Sharing the kinetic energy among the terms of the potential 2r² + r³ + r⁶ in four dimensions

In the continuum in four dimensions, H = −∇² + V(r) (ħ = 1, mass ½), with V(r) = 2r² + r³ + r⁶. Bound the lowest level E for ℓ = 0, ℓ = 2 and ℓ = 4 by splitting H into three one-term problems. Errors, in brackets, are relative to the kinetic energy.

Bounds are rounded outwards (lower ones down, upper ones up), and the scaled levels ε are rounded down. Errors come from the printed numbers.

Give each term a share x of T = −∇². The lowest level of a sum is at least the sum of the lowest levels, which by scaling are √2 √x ε for 2r², x^(3/5) ε for r³ and x^(3/4) ε for r⁶. Each ε is the level for coefficients of unit size. It depends on λ, where the centrifugal term is (λ² − ¼)/r². For r², ε = 2 + 2λ. Validated node counts bound ε from below in the other cases. The best shares make ⟨T⟩ equal in the pieces' own ground states. Next, λ²/r² can have its own shares y, so that a piece's kinetic part is proportional to x(−d²/dr² − 1/(4r²)) + yλ²/r², and its own λ is λ√(y/x). The best y make the pieces agree on ⟨1/r²⟩ too. Moments are uncertified, as is a piece's slack, which is its energy in the true state minus its lowest level. Errors are measured from the middle of the true level's interval.

For ℓ = 0, λ = 1, and the true level has 8.7161 < E < 8.7162, ⟨T⟩ ≈ 5.53 and ⟨1/r²⟩ ≈ 2.55. With ε = 4, 4.78991 and 6.29849, equal shares give 3.266 + 2.478 + 2.763, or E ≥ 8.50 (3.9%), and ⟨T⟩ ≈ 4.90, 4.46 and 6.22. Shares 0.263, 0.196 and 0.541 give 2.9010 + 1.8017 + 3.9731, or E ≥ 8.675 (0.74%), with ⟨T⟩ ≈ 5.52, 5.52 and 5.51, and ⟨1/r²⟩ ≈ 2.76, 2.63 and 2.41. With both kinds of share:
term | x | y | own λ | ε | level | ⟨1/r²⟩ | share of slack
2r² | 0.23 | 0.307 | 1.1553 | 4.31065 | 2.9236 | 2.55 | 52%
r³ | 0.18 | 0.208 | 1.0750 | 4.99639 | 1.7857 | 2.55 | 13%
r⁶ | 0.59 | 0.485 | 0.90666 | 5.91629 | 3.9828 | 2.55 | 35%
This sums to E ≥ 8.692 (0.44%), so y removes 41% of the error. The radial function exp(−½(r/b)²) has ⟨H⟩ ≈ 2/b² + 4b² + 3.32335b³ + 24b⁶. At b = 0.595 that is 5.6493 + 1.4161 + 0.7000 + 1.0649, so E ≤ 8.84 (2.2%). The radial function exp(−½(r/b)^2.4) has ⟨H⟩ ≈ 2.75087/b² + 2.94511b² + 2.05433b³ + 8.22607b⁶. At b = 0.704 that is 5.5504 + 1.4596 + 0.7168 + 1.0014, so E ≤ 8.729 (0.23%).

For ℓ = 2, λ = 3, and the true level has 20.1672 < E < 20.1673, ⟨T⟩ ≈ 13.4 and ⟨1/r²⟩ ≈ 1.05. With ε = 8, 10.6924 and 16.0508, equal shares give 6.53 + 5.53 + 7.04, or E ≥ 19.1 (8.0%), and ⟨T⟩ ≈ 9.80, 9.96 and 15.8. Shares 0.179, 0.16 and 0.661 give 4.7866 + 3.5608 + 11.7665, or E ≥ 20.113 (0.40%), with ⟨T⟩ ≈ 13.4, 13.4 and 13.4, and ⟨1/r²⟩ ≈ 1.11, 1.08 and 1.03. With both kinds of share:
term | x | y | own λ | ε | level | ⟨1/r²⟩
2r² | 0.13 | 0.201 | 3.7303 | 9.46066 | 4.8240 | 1.05
r³ | 0.14 | 0.17 | 3.3058 | 11.6553 | 3.5826 | 1.05
r⁶ | 0.73 | 0.629 | 2.7847 | 14.8703 | 11.7439 | 1.05
This sums to E ≥ 20.150 (0.13%), so y removes 68% of the error. The radial function r² exp(−½(r/b)^2.6) has ⟨H⟩ ≈ 7.03404/b² + 4.61716b² + 3.75746b³ + 20.2462b⁶. At b = 0.725 that is 13.3822 + 2.4269 + 1.4319 + 2.9402, so E ≤ 20.182 (0.11%).

For ℓ = 4, λ = 5, and the true level has 33.8322 < E < 33.8323, ⟨T⟩ ≈ 23.0 and ⟨1/r²⟩ ≈ 0.733. With ε = 12, 17.2122 and 28.3157, equal shares give 9.80 + 8.90 + 12.42, or E ≥ 31.1 (12%), and ⟨T⟩ ≈ 14.7, 16.0 and 27.9. Shares 0.136, 0.135 and 0.729 give 6.2584 + 5.1765 + 22.3395, or E ≥ 33.774 (0.25%), with ⟨T⟩ ≈ 23.0, 23.0 and 23.0, and ⟨1/r²⟩ ≈ 0.767, 0.753 and 0.723. With both kinds of share:
term | x | y | own λ | ε | level | ⟨1/r²⟩
2r² | 0.091 | 0.149 | 6.3980 | 14.7959 | 6.3121 | 0.733
r³ | 0.11 | 0.143 | 5.7009 | 19.6081 | 5.2152 | 0.733
r⁶ | 0.799 | 0.708 | 4.7067 | 26.3789 | 22.2929 | 0.733
This sums to E ≥ 33.820 (0.053%), so y removes 79% of the error. The radial function r⁴ exp(−½(r/b)^2.6) has ⟨H⟩ ≈ 11.4304/b² + 6.36473b² + 5.9479b³ + 45.6049b⁶. At b = 0.705 that is 22.9976 + 3.1634 + 2.0842 + 5.5995, so E ≤ 33.845 (0.055%).